Bounds on the magnetization curve of the spin-1/2 Heisenberg antiferromagnet on the J₁–J₂ diamond lattice, J = (1, 1/2)

Spins 1/2 sit on the infinite J₁–J₂ diamond lattice. Its 3D cell has two sites (A1, A2), and A2(1,0,0) is A2 shifted by (1,0,0) cells. Each cell's 16 bonds form two symmetry classes:
class 1, J₁ = 1: A1–A2, A1–A2(1,0,0), A1–A2(0,1,0), A1–A2(0,0,−1) (first neighbours, making a connected net)
class 2, J₂ = 1/2: A1–A1(1,0,0), A1–A1(0,1,0), A1–A1(0,0,1), A1–A1(1,−1,0), A1–A1(1,0,1), A1–A1(0,1,1), A2–A2(1,0,0), A2–A2(0,1,0), A2–A2(0,0,1), A2–A2(1,−1,0), A2–A2(1,0,1), A2–A2(0,1,1) (second neighbours, making separate nets)
H = Σ J Sᵢ·Sⱼ − h Σ Sᶻᵢ counts each bond once, with ħ = 1. Bound the ground-state energy per site e at every h ≥ 0, and the field h* at which all spins become polarized.

Decimal bounds and ranges are rounded outwards (lower ends down, upper ends up). Gaps and the trial energy's size come from the rounded bounds.

Let c₁, c₂ be the mean of ⟨S·S⟩ over each class, and m that of ⟨Sᶻ⟩. Then e = 2c₁ + 3c₂ − hm. A piece with total spin T has Tᶻ ≤ T, so any rising line under its levels, plotted against T, is an operator inequality in Tᶻ. Averaged over the piece's symmetry copies, it holds for these means in any state. S₁, S₂, … are a piece's spins as listed, and a sum of spins shares its letter with its quantum number.

The bond A1–A2 has levels −3/4, 1/4 at T = 0, 1, so c₁ ≥ max[−3/4, 2m − 3/4].
The bond A1–A1(1,0,0) likewise gives c₂ ≥ max[−3/4, 2m − 3/4].
(a) On the 5-site simplex {A1, A2, A1(−1,0,0), A1(0,−1,0), A1(0,0,1)}, T = S₁+…+S₅ gives (the sum of all pairs' products among S₁, S₂, S₃, S₄, S₅) = (1/2)T(T+1) − 15/8. Its lowest level for each T is −3/2, 0, 5/2 at T = 1/2, 3/2, 5/2, and Tᶻ averages to 5m. So
  4c₁ + 6c₂ ≥ max[−3/2, (15/2)m − 9/4, (25/2)m − 15/4].

Minimizing e under these, with c₁ ≤ 1/4, c₂ ≤ 1/4 and |m| ≤ 1/2, gives a broken line:
h | optimal c₁, c₂ | optimal m | e ≥
0 to 15/4 | 1/4, −5/12 | 1/10 | −3/4 − (1/10)h
15/4 to 25/4 | 9/40, −3/20 | 3/10 | −(3/10)h
above 25/4 | 1/4, 1/4 | 1/2 | 5/4 − (1/2)h
As e is concave in h, and its slope is at least −1/2, only the corners need proof, each by a positive combination of the inequalities:
  h = 0: e = (2c₁ + 3c₂) ≥ −3/4
  h = 15/4: e = (1/4)(8c₁ + 12c₂ − 15m) ≥ −9/8
  h = 25/4: e = (1/4)(8c₁ + 12c₂ − 25m) ≥ −15/8

Trial states give upper bounds. In the cone state the spins have azimuth 0° at A1, 120° at A2, advancing by 0°, 120° and 180° per cell along the axes, and one polar angle θ. So e ≤ −(5/16) sin²θ + (5/4) cos²θ − (1/2)h cos θ, which is least at cos θ = (4/25)h, up to 1.
State 1 has all spins up: c₁ = 1/4, c₂ = 1/4 and m = 1/2, so e ≤ 5/4 − (1/2)h.

The pieces are added one at a time below. Gaps are relative to 0.312, the size of the trial energy at h = 0. The last column is what the inequalities allow once e is at most the trial energy, before that is rounded.
h | e ≥ from bonds | with (a) | e ≤ | gap | m over its saturated value
0 | −3.750 | −0.750 | −0.312 (cone) | 140% | ≤ 0.44
1 | −3.750 | −0.850 | −0.352 (cone) | 160% | ≤ 0.57
2 | −3.750 | −0.950 | −0.472 (cone) | 153% | ≤ 0.66
3 | −3.750 | −1.050 | −0.672 (cone) | 121% | ≤ 0.74
4 | −3.750 | −1.200 | −0.952 (cone) | 79% | 0.10 to 0.82
5 | −3.750 | −1.500 | −1.312 (cone) | 60% | 0.30 to 0.90
6 | −3.750 | −1.800 | −1.752 (cone) | 15% | 0.55 to 0.98

Above h = 25/4 the lower bound equals the polarized state's energy, so h* ≤ 25/4 = 6.25. The cone is lower than that state up to h = 25/4. So h* = 25/4 exactly.